The anatomy of a DQG certificate for triplet HfH₂, (6e, 8o)

The model geometry, chosen for the triplet, is C2v, with these bond lengths in Å: each Hf–H 1.86. Angle: H1–Hf–H2 120°. H is the Coulomb Hamiltonian of 6 electrons in the 8 natural orbitals of a ³A₁ CASSCF/def2-SVP (core potential on Hf) solution, with 4 inner orbitals (2 a₁, 1 b₁, 1 b₂) kept full. This finite model is defined by its integrals in double precision, and its lower bounds say nothing about the continuum.

Orbitals (C2v labels; main atomic weights; outer means beyond the valence shells):
1 (a₁): σ(Hf–H); H 1s 69%, Hf 6s 18%
2 (b₂): σ(Hf–H); H 1s 75%, Hf 5d 22%
3 (a₁): on Hf; Hf 6s 49%, Hf 5d 44%
4 (a₁): Hf 5d
5 (a₁): σ*(Hf–H); Hf 6s 31%, H 1s 27%, Hf 5d 26%, non-valence 16%
6 (b₂): partly outer
7 (a₂): partly outer H p
8 (b₁): outer H p

The determinant Φ with occupations |22110000⟩ and unpaired spins up lies at −48.5102 hartree. E is H's lowest triplet eigenvalue, in millihartree (mEh) from there, and −E will be called the correlation energy. Which spin and symmetry blocks of the D, Q and G conditions carry the lower bound, and which squares hold its slack?

Energy bounds are rounded outwards (lower ones down, upper ones up). The gaps and percentages that follow come from the printed numbers, except the channels' shares in Φ and Ψ, which are rounded to add up to 100%.

⟨H⟩ is linear in the one- and two-electron density matrices (the moments), so its minimum under conditions that every state obeys is a lower bound, here certified in interval arithmetic. The minimizing moments are called the optimum. With annihilators a, occupations n = a†a and their total N, ⟨B†B⟩ ≥ 0 for any linear combination B of monomials aa (D), a†a† (Q) or a†a (G). For aaa (T1) or a†aa (T2), the three-electron terms cancel in ⟨B†B + BB†⟩ ≥ 0. T2′ is ⟨B†B + CC†⟩ ≥ 0, where C is of type a†aa and B adds single annihilators to it. The moments are averaged over the triplet (Φ's and Ψ's below, too), and obey the sum rules ⟨S²⟩ = 2 and ⟨X(N − 6)⟩ = 0 for X = 1 or a†a. So the 6 electrons form 5 singlet and 10 triplet pairs, and the 10 holes 14 and 31. The singlet operators are P(p,q) = (a_p↑a_q↓ + a_q↑a_p↓)/√2, P(p,p) = a_p↑a_p↓ and C(p,q) = (a†_p↑a_q↑ + a†_p↓a_q↓)/√2, and the triplets are represented by R(p,q) = a_p↑a_q↑ and M(p,q) = a†_p↑a_q↓. Each condition thus splits into a singlet and a triplet channel, which are matrices with a row for each operator.

Full CI (366 ³A₁ functions) gives a state Ψ with the leading weights |22110000⟩ 0.973, |11111100⟩ 0.0093, |20112000⟩ 0.0036, |02112000⟩ 0.0027, |20110200⟩ 0.0026, |11110011⟩ 0.0023 and occupations 1.976, 1.971, 1.000, 1.000, 0.025, 0.019, 0.005, 0.005. Ψ proves E ≤ −37.8751 and is numerically exact, so a lower bound's gap to that is its own slack. DQG gives E ≥ −39.693 in 0.4 s, a gap of 1.8179 mEh, or 4.8% of the correlation energy.

The multipliers found write H − L = Σ w B†B, with L the bound and w ≥ 0 in mEh, up to the sum rules and the spin average. So in Φ the squares add up to −L = 39.693 mEh. These are the largest, with the leading terms of each normalized B (all such details are uncertified).
block | terms of B that annihilate Φ | its other terms | w | ⟨B†B⟩ in Φ | product
G triplet A₁ | 0.59 M(2,6) − 0.54 M(1,5) − 0.39 M(8,8) + … | 0.06 M(5,1) − 0.06 M(6,2) − 0.03 M(5,3) + 0.02 M(4,4) + 0.01 M(3,1) + … | 803 | 0.0078 | 6.26
G triplet B₂ | 0.56 M(2,5) − 0.55 M(1,6) − 0.40 M(7,8) + … | −0.06 M(5,2) + 0.05 M(6,1) − 0.03 M(3,2) − 0.02 M(6,3) + … | 800 | 0.0069 | 5.52
G singlet A₁ | 0.57 C(2,6) − 0.53 C(1,5) + 0.19 C(3,5) + … | −0.36 C(4,4) − 0.28 C(3,3) + 0.17 C(2,2) + 0.15 C(1,1) − 0.07 C(5,1) + … | 505 | 0.0091 | 4.60
D singlet A₁ | 0.69 P(8,8) + 0.66 P(7,7) + 0.19 P(5,5) + … | 0.06 P(2,2) + 0.05 P(1,1) − 0.01 P(1,3) + … | 562 | 0.0058 | 3.26
That is 49% of the sum.

In Ψ they add up to the gap, and the bound would be exact if every B annihilated Ψ. These are the largest there.
block | terms of B that annihilate Φ | its other terms | w | ⟨B†B⟩ in Ψ | product
G triplet A₁ | 0.59 M(2,6) − 0.54 M(1,5) − 0.39 M(8,8) + … | 0.06 M(5,1) − 0.06 M(6,2) − 0.03 M(5,3) + 0.02 M(4,4) + 0.01 M(3,1) + … | 803 | 0.00024 | 0.193
G singlet A₁ | 0.57 C(2,6) − 0.53 C(1,5) + 0.19 C(3,5) + … | −0.36 C(4,4) − 0.28 C(3,3) + 0.17 C(2,2) + 0.15 C(1,1) − 0.07 C(5,1) + … | 505 | 0.00022 | 0.111
G singlet A₁ | −0.44 C(1,5) + 0.41 C(2,6) − 0.25 C(5,5) + … | 0.48 C(4,4) + 0.31 C(3,3) − 0.21 C(1,1) − 0.18 C(2,2) + … | 116 | 0.00083 | 0.0963
D singlet B₂ | 0.70 P(4,6) − 0.59 P(5,6) − 0.33 P(1,6) + … | −0.05 P(2,4) + 0.05 P(1,2) | 25.7 | 0.0031 | 0.0797
That is 26% of the sum.

Each channel's share of those two sums, over all its squares before rounding, and the bound without it:
channel | rows | in Φ | in Ψ | E ≥ without it | factor on the gap
D singlet | 36 | 20% | 23% | −44.76 | ×3.79
D triplet | 28 | < 1% | 5% | −39.94 | ×1.14
Q singlet | 36 | 10% | 7% | −40.84 | ×1.63
Q triplet | 28 | < 1% | < 1% | −39.693 | ×1.00
G singlet | 64 | 31% | 34% | −54.45 | ×9.12
G triplet | 64 | 39% | 31% | −44.31 | ×3.54

Without the G singlet, the optimum violates G, for example on orbitals 1 [σ(Hf–H)], 3 [on Hf], 4 [Hf 5d] and 5 [σ*(Hf–H)]. Take B₁ = n₃↑, B₂ = n₄↑ and B₃ = a†₁↑a₅↑.
rounded mean of | Ψ | optimum
B₁†B₁ = n₃↑ | 0.500 | 0.505
B₂†B₂ = n₄↑ | 0.500 | 0.493
B₃†B₃ = (1−n₁↑)n₅↑ = n₅↑ − n₁↑n₅↑ | 0.006 | 0.017
B₁†B₂ = n₃↑n₄↑ | 0.333 | 0.327
B₁†B₃ = n₃↑a†₁↑a₅↑ | 0.002 | 0.078
B₂†B₃ = n₄↑a†₁↑a₅↑ | 0.002 | −0.055
For B = B₁ − B₂ − 2B₃, the last column gives ⟨B†B⟩ = 0.505 + 0.493 + 4×0.017 − 2×0.327 − 4×0.078 − 4×0.055 = −0.120, against 0.358 in Ψ.

Without the D singlet, the optimum violates D, for example on orbitals 4 [Hf 5d] and 5 [σ*(Hf–H)]. Take B₁ = a₅↓a₅↑ and B₂ = a₄↓a₄↑.
rounded mean of | Ψ | optimum
B₁†B₁ = n₅↑n₅↓ | 0.007 | 0.006
B₂†B₂ = n₄↑n₄↓ | 0.000 | −0.001
B₁†B₂ = a†₅↑a†₅↓a₄↓a₄↑ | 0.000 | −0.063
The last column's −0.001 for B₂ is already impossible, and the cross term makes it worse. For B = B₁ + B₂, ⟨B†B⟩ = 0.006 − 0.001 − 2×0.063 = −0.121, against 0.007 in Ψ.

Without the G triplet, the optimum violates G, for example on orbitals 1, 2 [σ(Hf–H)]. Take B₁ = a†₂↑a₁↓ and B₂ = a†₁↑a₂↓.
rounded mean of | Ψ | optimum
B₁†B₁ = n₁↓(1−n₂↑) = n₁↓ − n₁↓n₂↑ | 0.008 | 0.001
B₂†B₂ = (1−n₁↑)n₂↓ = n₂↓ − n₁↑n₂↓ | 0.006 | −0.001
B₁†B₂ = a†₁↓a₂↑a†₁↑a₂↓ = −a†₁↑a†₁↓a₂↓a₂↑ | −0.006 | −0.006
The last column's −0.001 for B₂ is already impossible, and the cross term makes it worse. For B = B₁ + B₂, ⟨B†B⟩ = 0.001 − 0.001 − 2×0.006 = −0.012, against 0.002 in Ψ.

Without the Q singlet, the optimum violates Q, for example on orbitals 1 [σ(Hf–H)] and 3 [on Hf]. Take B₁ = a†₁↑a†₁↓ and B₂ = a†₃↑a†₃↓.
rounded mean of | Ψ | optimum
B₁†B₁ = (1−n₁↑)(1−n₁↓) = 1 − n₁↑ − n₁↓ + n₁↑n₁↓ | 0.005 | 0.009
B₂†B₂ = (1−n₃↑)(1−n₃↓) = 1 − n₃↑ − n₃↓ + n₃↑n₃↓ | 0.001 | 0.002
B₁†B₂ = a₁↓a₁↑a†₃↑a†₃↓ = a†₃↑a†₃↓a₁↓a₁↑ | 0.000 | −0.055
In the last column the cross term's size exceeds the Cauchy–Schwarz limit √(0.009×0.002) = 0.004. For B = B₁ + B₂, ⟨B†B⟩ = 0.009 + 0.002 − 2×0.055 = −0.099, against 0.006 in Ψ.

Without the D triplet, the optimum violates D, for example on orbitals 1, 2 [σ(Hf–H)], 5 [σ*(Hf–H)] and 6 [partly outer]. Take B₁ = a₅↑a₁↑ and B₂ = a₆↑a₂↑.
rounded mean of | Ψ | optimum
B₁†B₁ = n₁↑n₅↑ | 0.0067 | 0.0026
B₂†B₂ = n₂↑n₆↑ | 0.0040 | −0.0004
B₁†B₂ = a†₁↑a†₅↑a₆↑a₂↑ | 0.0048 | 0.0032
The last column's −0.0004 for B₂ is already impossible, and the cross term makes it worse. For B = B₁ − B₂, ⟨B†B⟩ = 0.0026 − 0.0004 − 2×0.0032 = −0.0042, against 0.0011 in Ψ.

Dropping a single symmetry block of G gives these lower bounds, and factors on the gap.
symmetry | rows | singlet | triplet
A₁ | 22 | −51.96 (×7.75) | −43.25 (×2.96)
A₂ | 12 | −40.23 (×1.30) | −39.722 (×1.02)
B₁ | 12 | −41.68 (×2.09) | −39.727 (×1.02)
B₂ | 18 | −42.09 (×2.32) | −42.76 (×2.69)

Adding three-index channels to DQG, one at a time:
added | rows | E ≥ | gap closed | seconds
T1 doublet | 168 | −38.855 | 46% | 0.7
T1 quartet | 56 | −39.667 | 1.4% | 0.4
T2′ doublet | 520 | −37.9048 | 98% | 2.9
T2′ quartet | 224 | −38.881 | 45% | 0.9
all four | 968 | −37.9032 | 98% | 4.1